Sturmian bounds for H₆⁵⁺ as a piece of the square lattice

Nuclei 1–6, each of charge 1, are fixed in the xy plane at (0,0), (0,1), (1,1), (2,1), (3,1) and (4,1), in units of 0.5. An electron in ℝ³, at distances r₁, …, r₆ from them, has H = −½Δ − 1/r₁ − … − 1/r₆ in atomic units. We enclose its ground energy E.

Bounds are rounded outwards (lower ones down, upper ones up), and the ratios Mv/v up for E's lower bound and down for its upper one. Gaps and percentages of −E come from the printed bounds.

The point group is Cs, and no two sites are equivalent. The table gives the distances Rᵢⱼ, the potential of the other charges Zⱼ, and ⟨H⟩ (rounded up) in each nucleus's own 1s orbital. Distances, overlaps and matrices are shown rounded, but used unrounded.
site | to 1 | to 2 | to 3 | to 4 | to 5 | to 6 | Σ Zⱼ/Rᵢⱼ | 1s energy
1 | 0 | 0.5 | 0.707 | 1.12 | 1.58 | 2.06 | 5.43 | −3.93
2 | 0.5 | 0 | 0.5 | 1 | 1.5 | 2 | 6.17 | −4.07
3 | 0.707 | 0.5 | 0 | 0.5 | 1 | 1.5 | 7.08 | −4.43
4 | 1.12 | 1 | 0.5 | 0 | 0.5 | 1 | 6.89 | −4.44
5 | 1.58 | 1.5 | 1 | 0.5 | 0 | 0.5 | 6.30 | −4.16
6 | 2.06 | 2 | 1.5 | 1 | 0.5 | 0 | 4.65 | −3.64
Site 4 gives E ≤ −4.44, and merging all 6 units of charge gives E ≥ −18.

In the inner product of −½Δ + k²/2, k/rᵢ = Σₙ Pᵢₙ/n, where Pᵢₙ projects on the n² Sturmians of shell n about site i (hydrogen orbitals, all with exponent k). So H ≥ −k²/2 exactly when K = Σ ZᵢPᵢₙ/n is at most k (Birman–Schwinger). Past shell N, replacing 1/n by 1/(N+1) raises K and gives a lower bound on E, while replacing it by 0 gives an upper bound. As Σₙ Pᵢₙ = 1, either leaves a finite matrix.

For N = 1, K ≤ 3 + ½Σ ZᵢPᵢ₁, and that sum's nonzero eigenvalues are those of Mᵢⱼ = S(Rᵢⱼ)Zⱼ, with the overlap S(R) = (1+kR)e^(−kR). For a positive v, the top one lies between the least and greatest (Mv)ᵢ/vᵢ (Collatz–Wielandt). At k = 4, S(0.5) = 0.406, S(0.707) = 0.226, S(1) = 0.092, S(1.12) = 0.063, S(1.5) = 0.017, S(1.58) = 0.013, S(2) = 0.0030 and S(2.06) = 0.0024. Here are M and a v:
M | 1 | 2 | 3 | 4 | 5 | 6 | v | Mv/v
1 | 1 | 0.406 | 0.226 | 0.063 | 0.013 | 0.002 | 5 | 1.907
2 | 0.406 | 1 | 0.406 | 0.092 | 0.017 | 0.003 | 6 | 1.935
3 | 0.226 | 0.406 | 1 | 0.406 | 0.092 | 0.017 | 7 | 1.989
4 | 0.063 | 0.092 | 0.406 | 1 | 0.406 | 0.092 | 7 | 1.859
5 | 0.013 | 0.017 | 0.092 | 0.406 | 1 | 0.406 | 5 | 1.975
6 | 0.002 | 0.003 | 0.017 | 0.092 | 0.406 | 1 | 3 | 1.941
So K ≤ 3 + 1.989/2 ≤ 4, and E ≥ −8.
For the upper bound, K ≥ Σ ZᵢPᵢ₁. At k = 2.6, S(0.5) = 0.627, S(0.707) = 0.451, S(1) = 0.267, S(1.12) = 0.213, S(1.5) = 0.099, S(1.58) = 0.084, S(2) = 0.034 and S(2.06) = 0.030. Here are M and a v:
M | 1 | 2 | 3 | 4 | 5 | 6 | v | Mv/v
1 | 1 | 0.627 | 0.451 | 0.213 | 0.084 | 0.030 | 4 | 2.908
2 | 0.627 | 1 | 0.627 | 0.267 | 0.099 | 0.034 | 5 | 2.694
3 | 0.451 | 0.627 | 1 | 0.627 | 0.267 | 0.099 | 6 | 2.722
4 | 0.213 | 0.267 | 0.627 | 1 | 0.627 | 0.267 | 6 | 2.648
5 | 0.084 | 0.099 | 0.267 | 0.627 | 1 | 0.627 | 5 | 2.615
6 | 0.030 | 0.034 | 0.099 | 0.267 | 0.627 | 1 | 3 | 2.874
So K reaches 2.615 ≥ 2.6, and E ≤ −3.38.

More shells, with k tuned, give these bounds in interval arithmetic. Only functions invariant under Cs are needed, as the ground state is positive.
N | functions | tail 6/(N+1) | lower | upper | gap/(−E) | time
1 | 6 | 3 | −7.89 | −3.55 | 70% | 70 ms
2 | 24 | 2 | −6.55 | −5.01 | 25% | 40 ms
3 | 60 | 3/2 | −6.30 | −5.79 | 8.2% | 50 ms
4 | 120 | 6/5 | −6.23 | −6.04 | 3.1% | 80 ms
6 | 336 | 6/7 | −6.199 | −6.156 | 0.70% | 0.2 s
8 | 720 | 2/3 | −6.193 | −6.177 | 0.26% | 1.1 s
11 | 1716 | 1/2 | −6.1900 | −6.1846 | 0.087% | 6.2 s
From N = 6 to 11 the gap falls like N^−3.4. The upper bound passes site 4's −4.44 by N = 2. An uncertified Ritz calculation in 294 Gaussians gives −6.1880.

A cut only misprices the weight beyond it. Here, uncertified, are the N = 11 trial state's weights ⟨Pᵢₙ⟩ in percent, the Gaussians' ⟨1/rᵢ⟩ = −∂E/∂Zᵢ, and the same derivative of the N = 2 lower bound.
site | n=1 | 2 | 3 | 4 | 5 | n>5 | ⟨1/rᵢ⟩ | at N=2
1 | 20.5 | 37.4 | 26.0 | 9.5 | 3.2 | 3.4 | 1.24 | 1.49
2 | 30.4 | 38.2 | 19.6 | 7.0 | 2.3 | 2.5 | 1.42 | 1.69
3 | 60.0 | 29.5 | 8.1 | 1.2 | 0.5 | 0.7 | 1.88 | 2.07
4 | 54.2 | 31.5 | 11.6 | 1.0 | 0.8 | 0.9 | 1.80 | 1.87
5 | 25.9 | 32.7 | 25.6 | 9.3 | 3.1 | 3.4 | 1.31 | 1.43
6 | 6.3 | 19.7 | 29.5 | 23.3 | 10.8 | 10.4 | 0.856 | 1.07
So ⟨−½Δ⟩ ≈ −6.188 + 1.24 + 1.42 + 1.88 + 1.80 + 1.31 + 0.856 ≈ 2.3. Cutting only some sites from 8 shells to 2 drops the lower bound from −6.193 to −6.343 for {6} (2.4% of −E), −6.245 for {1} (0.84%), −6.244 for {5} (0.82%), −6.232 for {2} (0.63%), −6.204 for {4} (0.18%) and −6.202 for {3} (0.15%).

Multiplying every length by t, at N = 8, with the nuclear repulsion U ≥ 18.25/t:
t | E | gap/(−E) | E + U at least
0.25 | [−12.4523, −12.4438] | 0.068% | 60.5
0.5 | [−9.192, −9.180] | 0.13% | 27.3
0.75 | [−7.367, −7.353] | 0.19% | 16.9
1 | [−6.193, −6.177] | 0.26% | 12.0
1.25 | [−5.370, −5.351] | 0.36% | 9.23
1.5 | [−4.757, −4.735] | 0.46% | 7.40
2 | [−3.903, −3.873] | 0.77% | 5.22
E rises with t (Lieb–Simon), so each row's lower bound holds out to the next, starting from −18 at t = 0. That keeps E + U above hydrogen's −0.5 for all t ≤ 2.